Second-order bounds on the dipole moment μ_z of methanesulfonic acid

Methanesulfonic acid, CH₄O₃S, has the SMILES CS(=O)(=O)O, whose order numbers its heavy atoms. The conformer taken has these (x, y, z) in Å: C1 (0.37, −0.34, 1.01), S2 (0.11, −0.03, −0.70), O3 (0.15, −1.29, −1.41), O4 (0.93, 1.08, −1.13), O5 (−1.42, 0.49, −0.65), H on C1 (1.37, −0.76, 1.11), H on C1 (0.30, 0.59, 1.57), H on C1 (−0.37, −1.06, 1.36), H on O5 (−1.45, 1.33, −1.15). Ĥ is the Coulomb Hamiltonian of 32 electrons (18 more are frozen) in 17 orbitals: 10a² 11a² 12a² 13a² 14a² 15a² 16a² 17a² 18a² 19a² 20a² 21a² 22a² 23a² 24a² 25a² of Hartree–Fock (RHF) in cc-pVDZ, and the lowest of the 8 virtual combinations closest to the STO-3G space. Its rounded integrals define a finite-basis problem, not the continuum one. Energies are in Eh, with totals counted from E(RHF) = −662.234 Eh. The Fock levels are 10a −1.515 (35% on S2), 11a −1.396 (49% on O5), 12a −1.360, 13a −1.065 (44% on C1), 14a −0.875 (27% on O5), 15a −0.750 (28% on O5), 16a −0.715, 17a −0.691 (31% on O3), 18a −0.646 (26% on O5), 19a −0.623 (43% on C1), 20a −0.610 (31% on C1), 21a −0.571 (60% on O5), 22a −0.519 (42% on O4), 23a −0.496, 24a −0.481 (38% on O3), 25a −0.472 (51% on O3) and 26a 0.330 (47% on S2). Percentages are uncertified weights of orbitals on atoms and, below, of vectors in excitations i → a of the RHF determinant (only the largest are listed).

ψ is the lowest of 153 ¹A states (in C₁), and A is the dipole moment μ_z, Σqz over all charges q, about the centre of nuclear charge (in D). Operators are projected on these states. Enclose ⟨A⟩ in ψ with a width quadratic in the error of the trial states φ: Ritz vectors in the Hartree–Fock determinant's Krylov spaces. A sharp floor under the second level may be used. Bounds are rounded outwards. Widths are taken from the printed bounds; other table entries, intermediate steps and diagnostics use unrounded values.

As exceptions, shares of the width and ratios quoted in the text come from the printed numbers. The bound s on the sine of φ's angle to ψ is rounded up.

The one-electron matrix of A has the rounded eigenvalues −9.53, −8.36, −7.74, −3.71, −1.24, 0.47, 0.66, 0.84, 0.99, 1.99, 2.38, 2.49, 2.6, 3.67, 3.84, 4.35, 5.6, and the frozen electrons add 6.55. Filling the unrounded ones from either end with 16 pairs gives A₋ = −6.1 ≤ A ≤ A₊ = 24.3. The second ¹A level (38% 21a → 26a), rounded down, is β = 0.446. A verified Cholesky factorization of Ĥ − β plus a rank-one term proves that only ψ lies below it (this step needs the whole matrix, and is not timed below). Let E and a be the means in φ, r = (Ĥ − E)φ, σ = ‖r‖ and f = (A − a)φ. By Temple and Eckart, the sine of φ's angle to ψ is at most s = σ/√(σ² + (β − E)²).

For x ⊥ φ, subtracting [Ĥ, |x⟩⟨φ| − |φ⟩⟨x|] from A leaves ⟨A⟩ unchanged since ψ is an eigenstate (the hypervirial theorem). In φ, the mean becomes a′ = a − 2⟨r, x⟩ and the spread ρ = ‖f − Kx‖, where K is Ĥ − E projected off φ. Splitting ψ along and across φ then puts ⟨A⟩ between a′ ∓ 2sρ + s²(A∓ − a′ ∓ 2σ‖x‖), and solving Kx ≈ f removes the term linear in s.

Krylov 4 has E = −0.0149 and σ = 0.007476, so s = 0.007476/√(0.007476² + 0.4609²) ≈ 0.0163. It has a = 3.42508, ‖f‖ = 1.654 and ⟨r, f⟩ = 0.00129. On f, K has mean 0.64185 and root mean square 0.66892, so the best multiple is x = (0.64185/0.66892²) f = 1.43 f, with ρ = 1.654×√(1 − (0.64185/0.66892)²) ≈ 0.466. With x minimizing ρ among m vectors f, Kf, …:
m | ms | ρ | ‖x‖ | a′ | 2sρ | lower | upper
0 | – | 1.65 | 0 | 3.42508 | 0.0537 | 3.36 | 3.49
1 | 0.9 | 0.466 | 2.37 | 3.42137 | 0.0151 | 3.403 | 3.442
2 | 4 | 0.216 | 2.62 | 3.42082 | 0.00701 | 3.411 | 3.434
4 | 8 | 0.0572 | 2.73 | 3.42115 | 0.00186 | 3.416 | 3.429
8 | 12 | 0.00255 | 2.75 | 3.42134 | 8.28×10⁻⁵ | 3.4187 | 3.4270
16 | 16 | 2.12×10⁻⁶ | 2.75 | 3.42133 | 6.88×10⁻⁸ | 3.4188 | 3.4269

At m = 8 the bounds are 3.42134 − 8.28×10⁻⁵ − 0.000263×(9.52 + 0.041) and 3.42134 + 8.28×10⁻⁵ + 0.000263×(20.88 + 0.041). The two terms in ρ are then 2.0% of the width, against 83% at m = 0. The last x is 59% 22a → 26a, 11% 19a → 26a and 7.2% 21a → 26a, and its largest contributions to a′ − a are −0.0019 (19a → 26a), −0.0012 (16a → 26a) and 0.0010 (18a → 26a).

Diagonalization gives 3.42131, from which these errors are counted. Each row uses the first m within 15% of its best width, and the last column divides its width by 0.0123, the distance from RHF's 3.4336 to the uncertified true 3.4213 (A₋ or A₊ marks a bound no better than that):
φ | dimension | σ | s | error of a | of the last a′ | width at m = 0 | m used | lower | upper | relative width
RHF | 1 | 0.163 | 0.344 | 0.012 | 0.0033 | 6.0 | 2 | 2.0 | 6.2 | 340
Krylov 2 | 2 | 0.0534 | 0.116 | 0.0094 | 0.00021 | 1.2 | 4 | 3.27 | 3.72 | 37
Krylov 4 | 4 | 0.00748 | 0.0163 | 0.0038 | 2.3×10⁻⁵ | 0.13 | 8 | 3.4187 | 3.4270 | 0.67
Krylov 6 | 6 | 0.00143 | 0.00310 | 0.00050 | 3.1×10⁻⁷ | 0.022 | 8 | 3.42120 | 3.42153 | 0.027

From Krylov 2 to Krylov 6, s falls 37-fold, the plain width 55-fold and the corrected one 1400-fold. The RHF value, 3.433614, is first excluded by Krylov 4, and Krylov 6 proves that correlation in this space lowers ⟨A⟩ by 0.01208 to 0.01242 D. ⟨A⟩ is positive, as RHF is the first to prove. Of the uncertified shift, −0.0123, changes of occupation (chiefly 11a −0.002, 14a −0.002, 22a −0.005, 24a −0.002 and 26a +0.019) supply 0.0045. The other −0.0168 is off-diagonal, A_pq times the density matrix, with its largest terms from 14a–16a (2×2.22×(−0.00180) ≈ −0.0080), 14a–22a (2×1.34×0.00242 ≈ 0.0065) and 16a–24a (2×2.47×0.00129 ≈ 0.0064).

Changing S2–O5 from 1.62 Å (moving its two sides rigidly), with new orbitals, Krylov 6 gives:
S2–O5 | RHF | range | s | m | ρ | a′ | lower | upper
1.40 Å | 3.279 | [−12.8, 18.3] | 0.0020 | 8 | 0.0019 | 3.27176 | 3.27169 | 3.27183
1.90 Å | 3.572 | [−6, 24.3] | 0.014 | 8 | 0.0096 | 3.5483 | 3.5462 | 3.5523
2.20 Å | 3.659 | [−5.9, 24.4] | 0.054 | 8 | 0.019 | 3.635 | 3.605 | 3.697
2.60 Å | 3.71 | [−5.8, 24.5] | 0.22 | 4 | 0.15 | 3.7 | 3.2 | 4.8

So ⟨A⟩ rises at each step up to 2.20 Å.